Building Bazley's bound for ¹Σ⁺, ³Σ⁺ and ³Π in LiH₃⁴⁺ (line with spacings R, 3R/2 and R, R = 1.5 bohr)

Two electrons move in the continuum around fixed nuclei: H(1), Li, H(2) and H(3) lie on a line in that order, with spacings R, 3R/2 and R, where R = 1.5. In atomic units Ĥ = h₁ + h₂ + 1/r₁₂, with h = −∇²/2 − 1/r_H(1) − 3/r_Li − 1/r_H(2) − 1/r_H(3). Energies omit the nuclear repulsion, 1/1.5 + 3/1.5 + 3/2.25 + 1/3.75 + 3/3.75 + 1/5.25 ≈ 5.257. The point group is C∞v, of whose rotations about the z axis only multiples of 45° are used to sort the states. In each of the sectors ¹Σ⁺ (totally symmetric), ³Σ⁺ and ³Π (transforming like x), the levels are E₀ ≤ E₁ ≤ …, with each multiplet counted once. Which configurations carry the lower bound on E₀?

Bounds are rounded outwards (lower ones down, upper ones up). Gaps and percentages come from the printed numbers.

The states of h below −1.1 are counted by the eigenvalues above 1 of its Birman–Schwinger kernel. Expanding that in 1540 Sturmians, with a bound on the rest, shows that eigenvalue number 19 is at most 0.956, so there are only 18: 8×σ + 4×π + δ. Gaussian orbitals |i⟩ approximate those, and 7×σ + 3×π + δ more, marked °, allow for correlation. Bounds on their residuals prove h ≥ Σ eᵢ|i⟩⟨i| − 1.1(1 − P), where P projects on all 33. These are the main ones used below, with their radius about the centre of charge, their mean inverse distance from each kind of centre (which shows where they sit) and their e:

orbital | √⟨r²⟩ | ⟨1/r_H(1)⟩ | ⟨1/r_Li⟩ | ⟨1/r_H(2)⟩ | ⟨1/r_H(3)⟩ | e
1σ | 0.956 | 0.67 | 3.00 | 0.44 | 0.27 | −5.881
2σ | 1.81 | 0.72 | 0.69 | 0.80 | 0.41 | −2.802
3σ | 2.17 | 0.89 | 0.74 | 0.65 | 0.39 | −2.618
1π | 1.75 | 0.54 | 0.83 | 0.41 | 0.26 | −2.309
4σ | 2.4 | 0.32 | 0.62 | 0.66 | 0.77 | −2.097
5σ | 2.7 | 0.47 | 0.46 | 0.56 | 0.52 | −1.656
2π | 2.5 | 0.37 | 0.44 | 0.52 | 0.38 | −1.614
6σ | 3.3 | 0.51 | 0.51 | 0.40 | 0.39 | −1.375
3π | 3.4 | 0.40 | 0.45 | 0.31 | 0.25 | −1.310
7σ | 3.4 | 0.32 | 0.42 | 0.37 | 0.36 | −1.267
8σ | 3.7 | 0.42 | 0.40 | 0.45 | 0.33 | −1.226
4π | 3.4 | 0.32 | 0.35 | 0.36 | 0.36 | −1.149
9σ° | 2.8 | 0.42 | 0.50 | 0.83 | 0.47 | −0.782
11σ° | 2.8 | 0.52 | 0.83 | 0.48 | 0.31 | −0.481
6π° | 2.7 | 0.52 | 0.95 | 0.38 | 0.25 | −0.479
7π° | 2.2 | 0.75 | 1.05 | 0.42 | 0.27 | −0.279
15σ° | 1.5 | 0.74 | 3.30 | 0.53 | 0.32 | 2.070

Without repulsion a configuration has its bare energy, the sum of its e. A state with an electron outside P is only known to lie above −5.881 − 1.1 = −6.981, a ceiling on every bound from these orbitals. Bazley's projection restores part of the repulsion: by Cauchy–Schwarz, 1/r₁₂ is at least the operator that is (Q r₁₂ Q)⁻¹ on a set Q of configurations and 0 elsewhere, so that replacement lowers every level. A bound is set either by an eigenvalue of the matrix inside Q or by something left outside. Q starts from the lowest configuration. Each later step adds the lowest one outside if that holds the bound down, and otherwise the one that gains most at that step. The first few give a certificate: with their bare energies D on a diagonal and a rounded matrix M ≥ Q r₁₂ Q, completing squares in D + M⁻¹ − x leaves as many negative ones as there are eigenvalues below x. That is done with the exact M⁻¹ and shown rounded, without terms under 0.0005, and rounding M and x can leave it a little below the table's row for the same configurations. The conclusions use each table's last row, and not these short certificates.

¹Σ⁺ has 15·16/2 (σ⊗σ) + 7·8/2 (π⊗π) + 2·3/2 (δ⊗δ) = 151 configurations. From above, 256 correlated Gaussians give −10.0438, which leaves 1.7182 to recover from bare (1σ)².

added to Q | its bare energy | bound set by | E₀ ≥ | recovered
(1σ)² | −5.881 − 5.881 = −11.762 | Q's matrix | −10.393 | 79.7%
1σ 3σ | −5.881 − 2.618 = −8.499 | Q's matrix | −10.367 | 81.2%
1σ 4σ | −5.881 − 2.097 = −7.978 | Q's matrix | −10.347 | 82.4%
1σ 15σ° | −5.881 + 2.070 = −3.811 | Q's matrix | −10.326 | 83.6%
1σ 11σ° | −5.881 − 0.481 = −6.362 | Q's matrix | −10.307 | 84.7%
1σ 7σ | −5.881 − 1.267 = −7.148 | Q's matrix | −10.288 | 85.8%
1σ 8σ | −5.881 − 1.226 = −7.107 | Q's matrix | −10.272 | 86.7%
all 151 |  | Q's matrix | −10.174 | 92.4%

For the first three, with x = −10.351:

rows of M | rows of M⁻¹, to four decimals | diagonal of D + M⁻¹ − x
0.732  −0.186  −0.142 | 1.4253  0.1549  0.1021 | 0.0143
−0.186  1.985  −0.416 | 0.1549  0.5380  0.0940 | 2.3900
−0.142  −0.416  2.614 | 0.1021  0.0940  0.4031 | 2.7761

The quadratic form is about 2.776(v₃ + 0.037v₁ + 0.034v₂)² + 2.387(v₂ + 0.063v₁)² + 0.0009v₁². Outside Q nothing is below 1σ 2σ at −8.683, so E₀ ≥ −10.351, against the table's −10.347.

³Σ⁺ has 15·14/2 (σ⊗σ) + 7·6/2 (π⊗π) + 2·1/2 (δ⊗δ) = 127 configurations. From above, 256 correlated Gaussians give −8.1458, which leaves 0.5372 to recover from bare 1σ 2σ.

added to Q | its bare energy | bound set by | E₀ ≥ | recovered
1σ 2σ | −5.881 − 2.802 = −8.683 | 1σ 3σ | −8.499 | 34.3%
1σ 3σ | −5.881 − 2.618 = −8.499 | Q's matrix | −8.182 | 93.3%
1σ 4σ | −5.881 − 2.097 = −7.978 | Q's matrix | −8.173 | 94.9%
2σ 3σ | −2.802 − 2.618 = −5.420 | Q's matrix | −8.169 | 95.7%
1σ 6σ | −5.881 − 1.375 = −7.256 | Q's matrix | −8.167 | 96.1%
1σ 5σ | −5.881 − 1.656 = −7.537 | Q's matrix | −8.164 | 96.6%
1σ 9σ° | −5.881 − 0.782 = −6.663 | Q's matrix | −8.163 | 96.8%
all 127 |  | Q's matrix | −8.150 | 99.2%

For the first three, with x = −8.174:

rows of M | rows of M⁻¹, to four decimals | diagonal of D + M⁻¹ − x
1.895  −0.336  −0.462 | 0.5622  0.0756  0.0864 | 0.0532
−0.336  2.026  0.413 | 0.0756  0.5200  −0.0680 | 0.1950
−0.462  0.413  2.646 | 0.0864  −0.0680  0.4036 | 0.5996

The quadratic form is about 0.600(v₃ + 0.144v₁ − 0.113v₂)² + 0.187(v₂ + 0.456v₁)² + 0.0018v₁². Outside Q nothing is below 1σ 5σ at −7.537, so E₀ ≥ −8.174, against the table's −8.173.

³Π has 15·7 (σ⊗π) + 7·2 (π⊗δ) = 119 configurations. From above, 256 correlated Gaussians give −7.5075, which leaves 0.6825 to recover from bare 1σ 1π.

added to Q | its bare energy | bound set by | E₀ ≥ | recovered
1σ 1π | −5.881 − 2.309 = −8.190 | Q's matrix | −7.572 | 90.5%
1σ 3π | −5.881 − 1.310 = −7.191 | Q's matrix | −7.560 | 92.3%
1σ 6π° | −5.881 − 0.479 = −6.360 | Q's matrix | −7.552 | 93.5%
1σ 4π | −5.881 − 1.149 = −7.030 | Q's matrix | −7.548 | 94.1%
3σ 1π | −2.618 − 2.309 = −4.927 | Q's matrix | −7.545 | 94.5%
1σ 7π° | −5.881 − 0.279 = −6.160 | Q's matrix | −7.542 | 94.9%
1π 4σ | −2.309 − 2.097 = −4.406 | Q's matrix | −7.540 | 95.2%
all 119 |  | Q's matrix | −7.517 | 98.6%

For the first three, with x = −7.553:

rows of M | rows of M⁻¹, to four decimals | diagonal of D + M⁻¹ − x
1.617  −0.413  −0.211 | 0.6572  0.1058  0.0903 | 0.0202
−0.413  3.025  −0.538 | 0.1058  0.3629  0.1004 | 0.7249
−0.211  −0.538  2.166 | 0.0903  0.1004  0.4954 | 1.6884

The quadratic form is about 1.688(v₃ + 0.053v₁ + 0.059v₂)² + 0.719(v₂ + 0.140v₁)² + 0.0014v₁². Outside Q nothing is below 1σ 2π at −7.495, so E₀ ≥ −7.553, against the table's −7.552.

Taking out of the full Q every configuration with an orbital of one symmetry lowers the bounds by:

orbitals | ¹Σ⁺ | ³Σ⁺ | ³Π
σ | 1.588 (to bare (1σ)²) | 0.533 (to bare 1σ 2σ) | 0.673 (to bare 1σ 1π)
π | 0.036 | 0.002 | 0.673 (to bare 1σ 1π)
δ | under 0.001 | under 0.001 | 0.006

The full bounds took 35 s. In the vector that attains each (uncertified), the slack comes from the projected repulsion and from replacing h by e. Those two parts reach from the unrounded bound up to that vector's own true energy, and so need not add up to the gap to the Gaussians' upper bound. That gap is also given relative to the ionization energy (the ion's ground energy, from a separate trial function, less this level's upper bound: −5.880 + 10.043 = 4.163 for ¹Σ⁺, −5.880 + 8.145 = 2.265 for ³Σ⁺, −5.880 + 7.507 = 1.627 for ³Π).

sector | leading weights | true − projected repulsion | ⟨h₁ + h₂⟩ − bare | gap
¹Σ⁺ | (1σ)² 0.979, 1σ 3σ 0.0099, 1σ 4σ 0.0042 | 1.6401 − 1.5007 = 0.1394 | 0.0078 | 0.1302 (3.1%)
³Σ⁺ | 1σ 2σ 0.748, 1σ 3σ 0.204, 1σ 4σ 0.042 | 0.4597 − 0.4578 = 0.0019 | 0.0022 | 0.0042 (0.19%)
³Π | 1σ 1π 0.946, 1σ 3π 0.027, 1σ 2π 0.017 | 0.6242 − 0.6172 = 0.0070 | 0.0074 | 0.0095 (0.58%)